Landau levels with both Rashba and Dresselhaus coupling

An electron in the continuum plane has H = ½π² + 0.4(σ_xπ_y − σ_yπ_x) + 0.1(σ_xπ_x − σ_yπ_y) + 0.25σ_z, with π = p + 0.25(−y, x) for a field B = 0.5, Pauli matrices σ and ħ = m = e = 1. With n the Landau index, the parity (−1)ⁿσ_z is conserved. Enclose E, the second Landau level of parity +1.

Bounds, including intermediate ones, are rounded outwards (lower ones down, upper ones up). Relative gaps come from the printed numbers.

The state (n, σ_z) has energy ½(n + ½) + 0.25σ_z. The Rashba term joins (n, ↑) to (n + 1, ↓), with the squared element 2·0.5·0.4²(n + 1) = 0.16(n + 1). The Dresselhaus term joins (n, ↓) to (n + 1, ↑), with 0.01(n + 1). The sector is a chain with energies aᵢ and bonds bᵢ from i to i + 1:
i | n, spin | aᵢ | bᵢ²
0 | 0, ↑ | 0.5 | 0.16
1 | 1, ↓ | 0.5 | 0.02
2 | 2, ↑ | 1.5 | 0.48
3 | 3, ↓ | 1.5 | 0.04
4 | 4, ↑ | 2.5 | 0.8
5 | 5, ↓ | 2.5 | 0.06
6 | 6, ↑ | 3.5 | 1.12
7 | 7, ↓ | 3.5 | 0.08
8 | 8, ↑ | 4.5 | 1.44
9 | 9, ↓ | 4.5 | 0.1

Cutting the chain gives upper bounds. For lower bounds, Cauchy–Schwarz trades each bond b of the tail for shifts −w and −b²/w of its two sites. If the tail then stays above ε, there are at most as many levels below ε as negative pivots dᵢ = aᵢ − ε − bᵢ²/dᵢ₊₁.

Keep 4 sites, with w alternating between 0.032 and 0.47 from b₃ on. Site 4 becomes 2.5 − 0.47 − 0.04/0.032 ≥ 0.780, and site 5 becomes 2.5 − 0.032 − 0.8/0.47 ≥ 0.765. Every two sites these rise by 0.38 and 0.32. At ε = 0.762:
  d₃ = 0.738 − 0.032 ≈ 0.706
  d₂ = 0.738 − 0.48/0.706 ≈ 0.058113
  d₁ = −0.262 − 0.02/0.058113 ≈ −0.60616
  d₀ = −0.262 + 0.16/0.60616 ≈ 0.0020
With one negative pivot, E ≥ 0.762. The plain cut at ε = 0.775 has
  d₃ = 0.725
  d₂ = 0.725 − 0.48/0.725 ≈ 0.06293
  d₁ = −0.275 − 0.02/0.06293 ≈ −0.5928
  d₀ = −0.275 + 0.16/0.5928 ≈ −0.0051
With two negative pivots, E ≤ 0.775.

Keep 8 sites, with w alternating between 0.024 and 0.39 from b₇ on. Site 8 becomes 4.5 − 0.39 − 0.08/0.024 ≥ 0.77666666, and site 9 becomes 4.5 − 0.024 − 1.44/0.39 ≥ 0.78369230. Every two sites these rise by 0.17 and 0.18. At ε = 0.76249496:
  d₇ = 2.73750504 − 0.024 ≈ 2.71350504
  d₆ = 2.73750504 − 1.12/2.71350504 ≈ 2.32475475
  d₅ = 1.73750504 − 0.06/2.32475475 ≈ 1.711695866
  d₄ = 1.73750504 − 0.8/1.711695866 ≈ 1.270132292
  d₃ = 0.73750504 − 0.04/1.270132292 ≈ 0.7060122575
  d₂ = 0.73750504 − 0.48/0.7060122575 ≈ 0.0576301584
  d₁ = −0.26249496 − 0.02/0.0576301584 ≈ −0.609535478
  d₀ = −0.26249496 + 0.16/0.609535478 ≈ 0.000000015
With one negative pivot, E ≥ 0.76249496. The plain cut at ε = 0.76249507 has
  d₇ = 2.73750493
  d₆ = 2.73750493 − 1.12/2.73750493 ≈ 2.32837325
  d₅ = 1.73750493 − 0.06/2.32837325 ≈ 1.711735866
  d₄ = 1.73750493 − 0.8/1.711735866 ≈ 1.270143104
  d₃ = 0.73750493 − 0.04/1.270143104 ≈ 0.7060124156
  d₂ = 0.73750493 − 0.48/0.7060124156 ≈ 0.0576302006
  d₁ = −0.26249507 − 0.02/0.0576302006 ≈ −0.609535333
  d₀ = −0.26249507 + 0.16/0.609535333 ≈ −0.000000033
With two negative pivots, E ≤ 0.76249507.

In exact arithmetic, with gaps relative to the cyclotron energy 0.5:
sites | first w | lower | upper | relative gap | seconds
2 | 0.14 | 0.66 | 0.91 | 0.50 | 0.03
3 | 0.69 | 0.75 | 0.89 | 0.28 | 0.04
4 | 0.032 | 0.762 | 0.775 | 0.026 | 0.04
5 | 0.47 | 0.7624 | 0.7657 | 0.0066 | 0.04
6 | 0.026 | 0.762494 | 0.762560 | 1.3e-4 | 0.03
8 | 0.024 | 0.76249496 | 0.76249507 | 2.2e-7 | 0.04
10 | 0.023 | 0.76249496279 | 0.76249496287 | 1.6e-10 | 0.03

The eigenstate's weights on sites 0 to 7 are about 0.1515, 0.0652, 0.3929, 0.3783, 0.0094, 0.0026, 2.8e-5 and 4.3e-6 (uncertified). They give ⟨σ_z⟩ ≈ 0.108.

The first three levels of each parity:
parity | level | lower | upper
+1 | 1 | 0.09049 | 0.09050
+1 | 2 | 0.76249 | 0.76250
+1 | 3 | 0.93096 | 0.93097
−1 | 1 | −0.01443 | −0.01442
−1 | 2 | 0.43234 | 0.43235
−1 | 3 | 1.17219 | 1.17220
The ground level has parity −1, and the first gap lies between 0.10491 and 0.10493, against 0.5 without spin–orbit coupling.